Testing whether energies add for a quadratic-plus-quartic potential in two dimensions

(a) A particle in two dimensions has H = −∇² + V with V = 4r⁴ + r²/2 (ħ²/2m = 1). E₀ is its lowest energy. The ground state has no node, so work among radial states. Here ∇²ψ = ψ″ + ψ′/r, with weight r. Let e₁ and e₂ be the corresponding energies with V replaced by V₁ = r²/2 and by V₂ = 4r⁴. Prove or refute the claim E₀ ≥ e₁ + e₂.
(b) As in (a), with V = 4r⁴ + r² and V₁ = r².
(c) As in (a), with V = 4r⁴ + 2r² and V₁ = 2r².

Bounds are rounded outwards (lower ones down, upper ones up). Percentages and bounds on e₁ + e₂ come from the rounded numbers as printed.

(a) Adding the two Hamiltonians counts the kinetic energy twice, so the claim is not automatic. For real W(r), integrating ‖ψ′ + Wψ‖² by parts gives H = A†A + U, with A = d/dr + W and U = V + div W − W², where div W = W′ + W/r (it is enough to treat ψ that vanish near r = 0). As A†A ≥ 0, H ≥ inf U, and a number lies under U if the difference can be written with no negative term.

For V₁. With W = ar, U = (1/2 − a²)r² + 2a, and inf U is largest near a = 0.707. For W = 7r/10,
  div W = 7/5 and W² = 49r²/100
  U = r²/100 + 7/5
  U − 7/5 = r²/100 ≥ 0
so e₁ ≥ 7/5 = 1.4.

For V₂. With W = br² + ar, U = (4 − b²)r⁴ − 2abr³ − a²r² + 3br + 2a, and inf U is largest near a = 1.72 and b = 0.708. For W = r²/2 + 7r/4,
  div W = 3r/2 + 7/2 and W² = r⁴/4 + 7r³/4 + 49r²/16
  U = 15r⁴/4 − 7r³/4 − 49r²/16 + 3r/2 + 7/2
  U − 53/16 = 15r⁴/4 − 7r³/4 − 49r²/16 + 3r/2 + 3/16 = (r − 3/4)²(15r²/4 + 31r/8 + 101/832) + (27/52)(r − 23/48)² ≥ 0
so e₂ ≥ 53/16 > 3.31.

For V. The state ψ = e^(−ar²/2) has ⟨rⁿ⁺²⟩/⟨rⁿ⟩ = (n + 2)/(2a), and kinetic energy a. So ⟨H⟩ = a + 8/a² + 1/(2a), which has a minimum near a = 2.59, and a = 5/2 gives E₀ ≤ 5/2 + 32/25 + 1/5 = 199/50 = 3.98.

So E₀ ≤ 3.98 < 4.71 ≤ e₁ + e₂, and the claim is false. Numerically (uncertified) e₁ ≈ 1.414, e₂ ≈ 3.722 and E₀ ≈ 3.924, so the sum is off by 31% of the zero-point energy.

(b) For V₁. With W = ar, U = (1 − a²)r² + 2a, and inf U is largest near a = 1.00. For W = r,
  div W = 2 and W² = r²
  U = 2
so e₁ ≥ 2.

For V₂. With W = br² + ar, U = (4 − b²)r⁴ − 2abr³ − a²r² + 3br + 2a, and inf U is largest near a = 1.72 and b = 0.708. For W = 2r²/3 + 5r/3,
  div W = 2r + 10/3 and W² = 4r⁴/9 + 20r³/9 + 25r²/9
  U = 32r⁴/9 − 20r³/9 − 25r²/9 + 2r + 10/3
  U − 10/3 = 32r⁴/9 − 20r³/9 − 25r²/9 + 2r = r(r − 2/3)²(32r/9 + 14/27) + 2r(r − 11/12)² + 173r/1944 ≥ 0
so e₂ ≥ 10/3 > 3.33.

For V. The state ψ = e^(−ar²/2) has ⟨rⁿ⁺²⟩/⟨rⁿ⟩ = (n + 2)/(2a), and kinetic energy a. So ⟨H⟩ = a + 8/a² + 1/a, which has a minimum near a = 2.65, and a = 5/2 gives E₀ ≤ 5/2 + 32/25 + 2/5 = 209/50 = 4.18.

So E₀ ≤ 4.18 < 5.33 ≤ e₁ + e₂, and the claim is false. Numerically (uncertified) e₁ ≈ 2.000, e₂ ≈ 3.722 and E₀ ≈ 4.121, so the sum is off by 39% of the zero-point energy.

(c) For V₁. With W = ar, U = (2 − a²)r² + 2a, and inf U is largest near a = 1.41. For W = 141r/100,
  div W = 141/50 and W² = 19881r²/10000
  U = 119r²/10000 + 141/50
  U − 141/50 = 119r²/10000 ≥ 0
so e₁ ≥ 141/50 = 2.82.

For V₂. With W = ar, U = 4r⁴ − a²r² + 2a, and inf U is largest near a = 2.00. For W = 2r,
  div W = 4 and W² = 4r²
  U = 4r⁴ − 4r² + 4
  U − 3 = 4r⁴ − 4r² + 1 = 4(r² − 1/2)² ≥ 0
so e₂ ≥ 3.

For V. The state ψ = e^(−ar²/2) has ⟨rⁿ⁺²⟩/⟨rⁿ⟩ = (n + 2)/(2a), and kinetic energy a. So ⟨H⟩ = a + 8/a² + 2/a, which has a minimum near a = 2.78, and a = 3 gives E₀ ≤ 3 + 8/9 + 2/3 = 41/9 < 4.56.

So E₀ ≤ 4.56 < 5.82 ≤ e₁ + e₂, and the claim is false. Numerically (uncertified) e₁ ≈ 2.828, e₂ ≈ 3.722 and E₀ ≈ 4.498, so the sum is off by 46% of the zero-point energy.